A nuclear rotor with a frozen quasiparticle at spin 33/2: bounds from sums of squares

A rigid core with rotational constants a_k = 4, 12, 3 carries a fixed angular momentum j = (0, 0, 11/2). Its energy is Σ a_k (S_k − j_k)², less the constant 90.75. On the 34 states of S = 33/2, with [S_x, S_y] = iS_z,
H = 4 S_x² + 12 S_y² + 3 S_z² − 33 S_z.
Bound the lowest eigenvalue E.

Bounds are rounded outwards (lower ones down, upper ones up). Gaps and percentages come from the printed numbers, unless stated otherwise.

A coherent state along the unit vector n has ⟨S_x²⟩ = 264 n_x² + 8.25, so ⟨H⟩ = 1056 n_x² + 3168 n_y² + 792 n_z² − 544.5 n_z + 156.75. At n = (0, 0, 1), E ≤ 404.3. At the unrounded minimum the curvatures of ⟨H⟩/S are 65.00 and 321.0, so harmonic fluctuations would lower its 404.25 by (√321.0 − √65.00)²/4, to 379.97 (uncertified). With m the projection on the unrounded best n, the states m = 31/2 and 29/2 lie 193 and 376 above m = 33/2, and |⟨33/2|H|29/2⟩| ≈ 91.9. Mixing m ≥ 29/2 gives E ≤ 382.99, m ≥ 25/2 gives E ≤ 379.43, m ≥ 17/2 gives E ≤ 378.71 and m ≥ 1/2 gives E ≤ 378.70.

Berezin–Lieb. H is an integral over coherent-state projectors, which resolve the identity, of a function found by S_x → 17.5 n_x and S_x² → 17.5·18 n_x² − 8.75. So E is at least that function's minimum on the sphere. The function is 1260 n_x² + 3780 n_y² + 945 n_z² − 577.5 n_z − 166.25. Adding −661.5 (n² − 1) and completing squares, E ≥ −166.25 + 661.5 − 288.75²/283.5 ≥ 201.1.

Real squares. Adding −2 times the Casimir S_x² + S_y² + S_z² = 288.75 gives H − 577.5 = 2 S_x² + 10 S_y² + S_z² − 33 S_z. Completing each square, E ≥ 577.5 − 16.5² ≥ 305.2. Equality would need the sharp values S_x = 0, S_y = 0 and S_z = 16.5, against ΔS_x ΔS_y ≥ |⟨S_z⟩|/2 = 8.25.

Complex squares are positive too, and bring in the commutators:
A = 1.878 S_x + 4.307 iS_y, A†A = 3.526884 S_x² + 18.550249 S_y² − 8.088546 S_z,
B = 0.878 S_z − 14.3465, B†B = 0.770884 S_z² − 25.192454 S_z + 205.82206225.
With −2.122 times the Casimir,
H − 612.7275 = 1.878 S_x² + 9.878 S_y² + 0.878 S_z² − 33 S_z = A†A/1.878 + B†B/0.878 + r S_y² − 14.3465²/0.878,
where r = 9.878 − 4.307²/1.878 ≈ 0.00034 > 0. So E ≥ 612.7275 − 14.3465²/0.878 ≥ 378.30.

Diagonalization gives E ≤ 378.6918, which is about 25.6 below the best coherent state's 404.25. Gaps are shares of that 25.6. The ground state's unrounded moments give ⟨A†A/1.878⟩ ≈ 0.011, ⟨B†B/0.878⟩ ≈ 0.37 and ⟨r S_y²⟩ ≈ 0.0012. The harmonic estimate is too high by 5.0%. The best sums of squares of polynomials of degree d in the spin give these bounds, beside the (uncertified) moments of their dual solutions. Each row has its own certificate, which isn't printed, so d = 1 can beat the rounded squares above.
d | operators | E ≥ | gap | ⟨S_x²⟩ | ⟨S_y²⟩ | ⟨S_z²⟩ | ⟨S_z⟩ | time
1 | 4 | 378.3074 | 1.5% | 18.72 | 3.56 | 266.47 | 16.32 | 30 ms
2 | 9 | 378.6915 | 0.0012% | 18.41 | 3.62 | 266.72 | 16.32 | 80 ms
exact | – | 378.6917 | – | 18.41 | 3.62 | 266.72 | 16.32 | –

For other spins, with the linear terms multiplied by S/16.5, the energy, that scale and each method's gap are below. The row S = 33/2 uses the figures above, and the others unrounded ones.
S | E ≤ | scale | Berezin–Lieb | real squares | d = 1 | d = 2
4 | 41.5 | 6.51 | 715% | 265% | 5.0% | 0.14%
8 | 115.5 | 12.6 | 702% | 279% | 2.9% | ≤0.01%
33/2 | 378.7 | 25.6 | 694% | 287% | 1.5% | 0.0012%
33 | 1302.3 | 50.8 | 690% | 290% | 0.77% | ≤0.01%
66 | 4782.9 | 101 | 688% | 291% | 0.39% | ≤0.01%